Temple's bound for an excited level of H₅⁴⁺ as a piece of the simple cubic lattice

Nuclei 1–5, each of charge 1, are fixed at (0,1,1), (1,0,1), (1,1,0), (1,1,1) and (1,1,2), in units of 2.5. An electron in ℝ³, at distances r₁, …, r₅ from them, has H = −½Δ − 1/r₁ − … − 1/r₅ in atomic units. We enclose the lowest level E that transforms like x−y under C₂v, about the centroid, from a trial function's mean ⟨H⟩ and variance σ².

Bounds are rounded outwards (lower ones down, upper ones up), and gaps come from the printed numbers. Each basis's ⟨H⟩ and Eckart's numerator are rounded up, and ρ and Eckart's denominator down.

The point group C₂v makes the sites within {1,2} and {3,5} equivalent. The distances, which the sums use unrounded, are
site | to 1 | to 2 | to 3 | to 4 | to 5 | others' charge/distance, summed
1 | 0 | 3.54 | 3.54 | 2.5 | 3.54 | 1.25
3 | 3.54 | 3.54 | 0 | 2.5 | 5 | 1.17
4 | 2.5 | 2.5 | 2.5 | 0 | 2.5 | 1.60

All trial functions below have E's symmetry. If ρ is at most the next level of that symmetry, then ⟨(H−E)(H−ρ)⟩ ≥ 0, so E ≥ ⟨H⟩ − σ²/(ρ − ⟨H⟩) once ⟨H⟩ < ρ. Birman–Schwinger with N Sturmian shells on each of the 5 sites and a bounded tail certifies these floors under the first three such levels:
N | lowest | second | third | time
2 | −2.73 | −1.81 | −1.69 | 20 ms
4 | −1.81 | −1.22 | −0.958 | 20 ms
6 | −1.71 | −1.14 | −0.889 | 30 ms
8 | −1.70 | −1.13 | −0.882 | 70 ms
12 | −1.69 | −1.12 | −0.879 | 0.9 s
14 | −1.681 | −1.115 | −0.8785 | 2.5 s
So take ρ = −1.12.

As a first trial function u, add up
3e^(−0.15rᵢ²) + 10e^(−0.8rᵢ²) + 4e^(−5rᵢ²) for i = 1, and its negative for i = 2.
With T = −½Δ and V = T − H, normalized u has ⟨T⟩ = 0.791, ⟨V⟩ = 2.398, ‖Tu‖² = 1.6100, 2⟨Tu,Vu⟩ = 5.7485 and ⟨V²⟩ = 7.0807. So ⟨H⟩ is in [−1.607, −1.606] and σ² = ‖Hu‖² − ⟨H⟩² ≈ 1.6100 − 5.7485 + 7.0807 − 2.5815, from unrounded integrals, is at most 0.361, which gives E ≥ −1.607 − 0.361/0.486 ≥ −2.35.

Now give each site Gaussians with exponents 0.015×2.5ʲ, j = 0–32 for s, 0–16 for p, 0–7 for d and 2–5 for f, and keep their combinations of that symmetry; the interval integrals take 6.4 s. Temple uses the Ritz vector, and Lehmann's bound is Temple's maximized over the basis, which grows in j or in angular momentum, whichever gives the smaller σ². The split is the percentage of σ² within 0.1 of a site, from 0.1 to 1, and beyond 1 (uncertified).
basis | size | ⟨H⟩ | σ² ≤ | split | Temple | Lehmann | its gap/(−E)
s, j≤4 | 5 | −1.588 | 0.448 | 37/50/13 | −2.55 | −2.29 | 42%
s, j≤7 | 8 | −1.626 | 0.262 | 75/14/11 | −2.15 | −2.03 | 24%
s, j≤11 | 12 | −1.627 | 0.0823 | 52/13/35 | −1.79 | −1.78 | 9.1%
sp, j≤11 | 60 | −1.6762 | 0.0421 | 88/3/9 | −1.752 | −1.716 | 2.4%
sp, j≤16 | 85 | −1.6762 | 0.00893 | 44/14/42 | −1.693 | −1.690 | 0.82%
spd, j≤16 | 133 | −1.67790 | 0.00411 | 93/1/6 | −1.6853 | −1.6838 | 0.35%
spd, j≤21 | 138 | −1.67790 | 0.000697 | 57/9/34 | −1.6792 | −1.6791 | 0.072%
spd, j≤26 | 143 | −1.677901 | 0.000348 | 14/17/69 | −1.67853 | −1.67841 | 0.030%
spdf, j≤26 | 179 | −1.6779614 | 5.57×10⁻⁵ | 71/6/23 | −1.678062 | −1.678056 | 0.0056%
spdf, j≤32 | 185 | −1.6779614 | 1.91×10⁻⁵ | 16/17/67 | −1.677996 | −1.677992 | 0.0018%
In the last row Temple's bound is 1.91×10⁻⁵/0.558 ≈ 3.4×10⁻⁵ under ⟨H⟩, and beats the Sturmian floor −1.681.

Raising the top exponent from 34925 to 3.4×10⁶ divides σ² by 5.9 and lifts Temple's bound by 0.0061, while the unrounded ⟨H⟩ moves by 4×10⁻⁹. In the row sp, j≤11, Lehmann's vector cuts Temple's error, measured from −1.6779614, 1.9-fold although only 52% of it is the wanted state; 47% is the last row's second Ritz state, at −1.11.

Leaving out some of the 185 functions moves the two unrounded bounds as follows:
left out | ⟨H⟩ rises by | Lehmann falls by
j>11 | 3.9×10⁻⁶ | 0.018
exponents up to 0.0375 | 1.3×10⁻⁷ | 6.3×10⁻⁷
p | 0.0021 | 0.0046
d | 0.00092 | 0.0041
f | 6.0×10⁻⁵ | 0.00035
those on {1,2} | 0.069 | 0.10
those on {3,5} | 0.00015 | 0.00048
those on {4} | 0.00065 | 0.0026

The second level's floor from N = 2, −1.81, is under E itself and can't serve as ρ. With ρ = −1.22 from N = 4, Temple's last gap would be 4.2×10⁻⁵ in place of 3.4×10⁻⁵. Lehmann's method with two levels under ρ = −0.879 gives E ≥ −1.677982. Its floor for the second level of this symmetry, with the second Ritz value, puts that level in [−1.11358, −1.11343], which is [0.56438, 0.56456] above E. By Eckart's inequality, at most (⟨H⟩ − E)/(ρ − E) ≤ 2.1×10⁻⁵/0.557 ≤ 3.8×10⁻⁵ of the last Ritz vector's squared norm lies outside the true state. Altogether −1.677982 ≤ E ≤ −1.6779614.